Choosing moments to bound the energy of the undecapentaenyl radical in the Pariser–Parr–Pople model

The molecule is C₁₁H₁₃, with the SMILES [CH2]C=CC=CC=CC=CC=C. Its 11 carbons, numbered in that order, have one π orbital each, and the 10 bonds are 1–2–…–11. The Hamiltonian is H = −t Σ hᵢⱼ + U Σ nᵢ↑nᵢ↓ + Σ Vᵢⱼ(nᵢ − 1)(nⱼ − 1), where hᵢⱼ = Σσ (c†ᵢσ cⱼσ + h.c.) hops along a bond. Here t = 2.4 eV and U = 11.26 eV. The geometry is idealized as flat, with bonds of 1.4 Å and 120° angles; 1–2–3–4, 2–3–4–5, 3–4–5–6, 4–5–6–7, 5–6–7–8, 6–7–8–9, 7–8–9–10 and 8–9–10–11 are trans. The last sum has each pair of atoms once. At r Å apart, Vᵢⱼ is Ohno's form U/√(1 + (Ur/14.4)²) rounded to 0.01 eV, which at the shortest distances gives 7.59 eV at 1.40 Å, 5.25 eV at 2.425 Å and 3.67 eV at 3.704 Å.

E₀ is the lowest energy of this finite lattice model with 11 π electrons. Which of eight families of constraints raise a lower bound on it most cheaply?

Bounds are rounded outwards (lower ones down, upper ones up), and in the table of candidates, shares between 1.5% and 2% are rounded down. Unless stated otherwise, gaps and percentages come from the printed numbers.

The Hückel levels are ±4.636, ±4.157, ±3.394, ±2.400, ±1.242 and 0 eV, so 11 free electrons leave an open shell, with one in the orbital at 0 eV, at a total of −31.66 eV. With the interaction, the best determinant found gives E₀ ≤ −20.6681 eV, and a Lanczos vector of spin 1/2 over 213,444 determinants gives E₀ ≤ −22.1176 eV. Their difference, 1.4495 eV, serves as the correlation energy.

A ground state chosen with total Sᶻ = ½ makes the matrix ⟨A†B⟩ positive semidefinite for A, B in any list of operators, and has ⟨A†(Σnᵢ − 11)⟩ = ⟨A†(Sᶻ − ½)⟩ = 0, so the least ⟨H⟩ under these conditions is a lower bound. The first list has 1, cᵢσ, nᵢ, nᵢ↑nᵢ↓, cᵢ↑cᵢ↓, the spins Sᵢ and their adjoints. Averaging over particle–hole conjugation and the symmetry (1↔11, 2↔10, 3↔9, 4↔8, 5↔7) leaves 247 unknown moments, and the bound is −31.6597 eV, which up to rounding is no better than dropping the interaction. No state has the optimal moments found. They make atom 2 empty, single and double with probabilities p₀ = 0.000, p₁ = 1.000 and p₂ = 0.000, for which Cauchy–Schwarz limits √(⟨h₁₂⟩² + ⟨h₂₃⟩²) to √(8p₁)(√p₀ + √p₂) = 0.00, yet they have √(1.668² + 1.049²) = 1.97.

At atom 2 the equations of motion are
  [c₂↑, H] = −2.4c₁↑ − 2.4c₃↑ + 11.26n₂↓c₂↑ + φc₂↑,
  [n₂↓c₂↑, H] = 11.26n₂↓c₂↑ + φn₂↓c₂↑ − 2.4(n₂↓c₁↑ − S⁻₂c₁↓ + c†₁↓c₂↑c₂↓) − 2.4(n₂↓c₃↑ − S⁻₂c₃↓ + c†₃↓c₂↑c₂↓),
where φ = 7.59(n₁ − 1) + 7.59(n₃ − 1) + 5.25(n₄ − 1) + 3.67(n₅ − 1) + … is the potential of the other atoms.
They suggest some of these eight candidates, each taken together with adjoints, spin-rotated images and i ↔ j:
- Hubbard operators: nᵢ↓cᵢ↑ on the 11 atoms
- bond hops: c†ᵢσ cⱼσ′ on the 10 bonds
- spin-dressed electrons: Sᶻᵢcⱼ↑ + S⁻ᵢcⱼ↓ on the 10 bonds
- pair-dressed holes: c†ⱼ↓cᵢ↑cᵢ↓ on the 10 bonds
- spin twists: Sᵢ×Sⱼ on the 10 bonds
- spin-dressed Hubbard operators: Sᶻᵢ(nⱼ↓ − ½)cⱼ↑ + S⁻ᵢ(nⱼ↑ − ½)cⱼ↓ on the 10 bonds
- distant spin dressings: Sᶻᵢcₖ↑ + S⁻ᵢcₖ↓ on the 9 pairs i, k two bonds apart
- two-site density matrices: ρ ⪰ 0 on the 10 bonds

Each round tries every candidate left. The table gives the share of the remaining gap that it closes, and in brackets the moments that it adds. Of those that close at least 2% and a third of the round's largest share, the best per added moment is kept. A row ends when its family is kept. We stop after six rounds. Figures for sets whose bounds aren't printed use unrounded values.

candidate | round 1 | round 2 | round 3 | round 4 | round 5 | round 6
Hubbard operators | 62% (85)
bond hops | 90% (330) | 75% (320)
spin-dressed electrons | 0% (205) | 9% (280) | 10% (257) | 25% (414)
pair-dressed holes | 35% (187) | 2% (267) | 12% (257)
spin twists | 0% (100) | 0% (100) | 1% (190) | 10% (190) | 6% (176)
spin-dressed Hubbard operators | <0.1% (214) | 1.8% (280) | 1% (280) | 2% (442) | 5% (568) | 13% (563)
distant spin dressings | 0% (168) | 8% (235) | 5% (218) | 14% (372) | 16% (499) | 16% (490)
two-site density matrices | 27% (15) | 7% (0) | 1% (0) | 0.4% (0) | 0.3% (0) | 2% (0)

round | added | moments | largest block | seconds for the kept set | E₀ ≥ | gap/correlation energy
1 | Hubbard operators | 332 | 12 | 0.2 | −25.7317 | 249%
2 | bond hops | 652 | 22 | 1 | −23.0139 | 62%
3 | pair-dressed holes | 909 | 22 | 1.8 | −22.9105 | 55%
4 | spin-dressed electrons | 1323 | 32 | 3.6 | −22.7110 | 41%
5 | spin twists | 1499 | 32 | 4.3 | −22.6775 | 39%
6 | distant spin dressings | 1989 | 41 | 11 | −22.5898 | 33%

The spin-dressed electrons work together with the Hubbard operators: they raise the bound by under 0.001 eV in round 1, but by 0.337 eV in round 2. Once the Hubbard operators are in, the gain from pair-dressed holes falls from 3.324 eV to 0.079 eV. Leaving one family out of the final set multiplies its gap by 1.23 (Hubbard operators), 6.7 (bond hops), 1.60 (pair-dressed holes), 1.29 (spin-dressed electrons), 1.06 (spin twists) and 1.19 (distant spin dressings).

Here are some uncertified moments of the optima found, beside the symmetry-averaged trial state's. Some spin correlations are left out.

moment | round 1 | round 2 | round 6 | trial state
⟨n₁↑n₁↓⟩ | 0.116 | 0.133 | 0.141 | 0.146
⟨n₂↑n₂↓⟩ | 0.199 | 0.180 | 0.183 | 0.184
⟨n₃↑n₃↓⟩ | 0.178 | 0.166 | 0.172 | 0.169
⟨n₄↑n₄↓⟩ | 0.182 | 0.175 | 0.183 | 0.183
⟨n₅↑n₅↓⟩ | 0.181 | 0.173 | 0.177 | 0.172
⟨h₁₂⟩ | 1.490 | 1.524 | 1.557 | 1.616
⟨h₂₃⟩ | 1.143 | 1.036 | 0.980 | 0.903
⟨h₃₄⟩ | 1.275 | 1.285 | 1.320 | 1.354
⟨h₄₅⟩ | 1.221 | 1.191 | 1.142 | 1.079
⟨h₅₆⟩ | 1.240 | 1.225 | 1.223 | 1.212
⟨S₁·S₂⟩ | – | – | −0.377 | −0.399
⟨S₂·S₃⟩ | – | – | −0.167 | −0.140
⟨S₃·S₄⟩ | – | – | −0.281 | −0.293
⟨S₄·S₅⟩ | – | – | −0.218 | −0.196

The mean occupations per one-electron orbital, each rounded on its own, are:

level | round 1 | round 2 | round 6 | trial state
−4.636 | 1.993 | 1.941 | 1.974 | 1.970
−4.157 | 1.989 | 1.979 | 1.966 | 1.960
−3.394 | 1.981 | 1.972 | 1.950 | 1.939
−2.400 | 1.953 | 1.947 | 1.910 | 1.890
−1.242 | 1.772 | 1.823 | 1.796 | 1.788
0.000 | 1.000 | 1.000 | 1.000 | 1.000
1.242 | 0.228 | 0.177 | 0.204 | 0.212
2.400 | 0.047 | 0.053 | 0.090 | 0.110
3.394 | 0.019 | 0.028 | 0.050 | 0.061
4.157 | 0.011 | 0.021 | 0.033 | 0.040
4.636 | 0.007 | 0.059 | 0.026 | 0.030

With the multipliers checked in interval arithmetic, the families kept give −22.5898 ≤ E₀ ≤ −22.1176 eV. For the plain Hubbard model on the same graph, in units of t, here is the bracket with the first list and Hubbard operators, and the share of it that one more family closes.

model | Hubbard, U = 1t | Hubbard, U = 2t | Hubbard, U = 4t
E₀ ≤ | −10.703 | −8.670 | −5.897
E₀ ≥ | −10.883 | −9.160 | −6.766
bond hops | 5% | 14% | 12%
spin-dressed electrons | 52% | 54% | 53%
pair-dressed holes | 14% | 10% | 8%
spin twists | 0% | 0% | 0%
spin-dressed Hubbard operators | 14% | 17% | 28%
distant spin dressings | 40% | 34% | 27%
two-site density matrices | 0% | 0.1% | 0.4%